A four-state model of the N1–C2 π bond order in thiourea, bounded by hand

Thiourea, CH₄N₂S, is the planar all-trans zigzag NH₂–C(S)–NH₂, numbered 1 to 3 in that order, with S4 on C2. Its chain bonds lie in the yz plane at ±30° to +y, with the even atoms towards +z, and all its angles are 120°. Its bonds, and their symmetric copies, are N1–C2 = 1.35, C2–S4 = 1.68 and N–H = 1.01 Å. Take the Coulomb Hamiltonian Ĥ of 6 π electrons (34 more are frozen) in 4 orbitals: π₁² π₂² π₃² of Hartree–Fock (RHF) in cc-pVDZ, and the virtual π combination closest to the STO-3G space. A is the N1–C2 π bond order, ½(u†v + v†u) summed over spin, for their atomic p_x orbitals u and v, averaged over its C₂v images. Atomic orbitals are the valence STO-3G functions, projected on the active orbitals and Löwdin-orthogonalized.

Keep only the RHF determinant Φ and the normalized parts π₁² → π₄² of ĤΦ, π₃ → π₄ of AΦ and π₃² → π₄² of ĤΦ. In that order, rounding defines a finite model. With rows separated by semicolons, the energy above Φ's, in 0.01 Eh, is
H = [0, 8, 0, 5; 8, 110, 4, 3; 0, 4, 35, −14; 5, 3, −14, 86],
and A = 0.5307 + 0.01B, with
B = [0, 0, 20, 0; 0, −117, 0, 0; 20, 0, −21, 20; 0, 0, 20, −42].
Enclose ⟨B⟩ in the lowest eigenvector ψ of H, whose eigenvalue is E₀. Bounds are rounded outwards.

The bounds on s² and 2sΔ, and the second proof's energy U, are rounded up before they are used. Widths and the percentage come from the printed numbers.

Without its first row and column, H has Gershgorin discs that start at 110 − 4 − 3 = 103, 35 − 4 − 14 = 17 and 86 − 3 − 14 = 69. By interlacing, its second eigenvalue is at least β = 17. The discs of B give −117 ≤ B ≤ 20. A trial vector with mean energy U and variance σ² is within an angle of ψ whose sine s obeys s² ≤ σ²/(σ² + (β − U)²). If B has mean b and variance Δ² in it, splitting ψ along and across it gives b − 2sΔ − s²(b + 117) ≤ ⟨B⟩ ≤ b + 2sΔ + s²(20 − b).

Φ itself has U = b = 0, σ² = 8² + 5² = 89 and Δ² = 20² = 400. So s² ≤ 89/(89 + 17²) ≈ 0.236, 2sΔ ≤ 19.5, and ⟨B⟩ lies in [−48, 25].

First-order perturbation theory gives (1, −8/110, 0/35, −5/86), and 20 times that rounds to v = (20, −1, 0, −1). Then v·v = 402, Hv = (−13, 47, 10, 11) and Bv = (0, 117, 380, 42), so U = −318/402 ≈ −0.79104, σ² = 2599/402 − U² ≈ 5.8394, b = −159/402 ≈ −0.396 and Δ² = 159853/402 − b² ≈ 397.5. So s² ≤ 5.8394/(5.8394 + 17.791²) ≈ 0.0182, 2sΔ ≤ 5.38, and ⟨B⟩ lies in [−8, 6].

Correcting each entry but the first by its residual over H_ii − U gives (20, −1 − 46.2/110.8, −10/35.8, −1 − 10.2/86.8), and 5 times that rounds to v = (100, −7, −1, −6). Then v·v = 10086, Hv = (−86, 8, 21, −23) and Bv = (−20, 819, 1901, 232), so U = −8539/10086 ≈ −0.846619, σ² = 8430/10086 − U² ≈ 0.11905, b = −11026/10086 ≈ −1.093 and Δ² = 4338786/10086 − b² ≈ 429.0. So s² ≤ 0.11905/(0.11905 + 17.847²) ≈ 0.000374, 2sΔ ≤ 0.802, and ⟨B⟩ lies in [−2.0, −0.2].

A second proof needs no gap. If H + λB − L is positive, its mean in ψ gives λ⟨B⟩ ≥ L − E₀ ≥ L − U, with U = −0.8466 from the last v. Each L is just under the lowest eigenvalue of H + λB, found numerically, at the best of 12 round λ of each sign. For λ = 0.01 and L = −0.8621 that matrix is [0.8621, 8, 0.2, 5; 8, 109.6921, 4, 3; 0.2, 4, 35.6521, −13.8; 5, 3, −13.8, 86.4421]. Eliminating from the last row up, exactly but shown rounded, leaves [0.57289, 7.82647, 0.99822; 7.82647, 109.58798, 4.47893; 0.99822, 4.47893, 33.44901], then [0.5431, 7.69281; 7.69281, 108.98824], and finally 0.5431 − 7.69281²/108.98824 ≈ 0.0001. All pivots are positive, so ⟨B⟩ ≥ (−0.8621 + 0.8466)/0.01 = −1.55.

For λ = −0.01 and L = −0.8369 that matrix is [0.8369, 8, −0.2, 5; 8, 112.0069, 4, 3; −0.2, 4, 36.0469, −14.2; 5, 3, −14.2, 87.2569]. Eliminating from the last row up, exactly but shown rounded, leaves [0.55039, 7.82809, 0.61369; 7.82809, 111.90376, 4.48821; 0.61369, 4.48821, 33.73602], then [0.53923, 7.74645; 7.74645, 111.30665], and finally 0.53923 − 7.74645²/111.30665 ≈ 0.0001. All pivots are positive, so ⟨B⟩ ≤ (−0.8369 + 0.8466)/(−0.01) = −0.97.

The second proof's interval is 3.1 times narrower than the first proof's best. Together they put ⟨B⟩ in [−1.55, −0.97], and this model's ⟨A⟩ in [0.5152, 0.521]. Diagonalization (uncertified) gives E₀ = −0.8482, a second eigenvalue of 31.2 against β = 17, and ⟨B⟩ = −1.259, of whose size the width is 46%. With all ¹A₁ states of these orbitals, ⟨A⟩ would be 0.525; the bounds cover neither the truncation nor the rounding.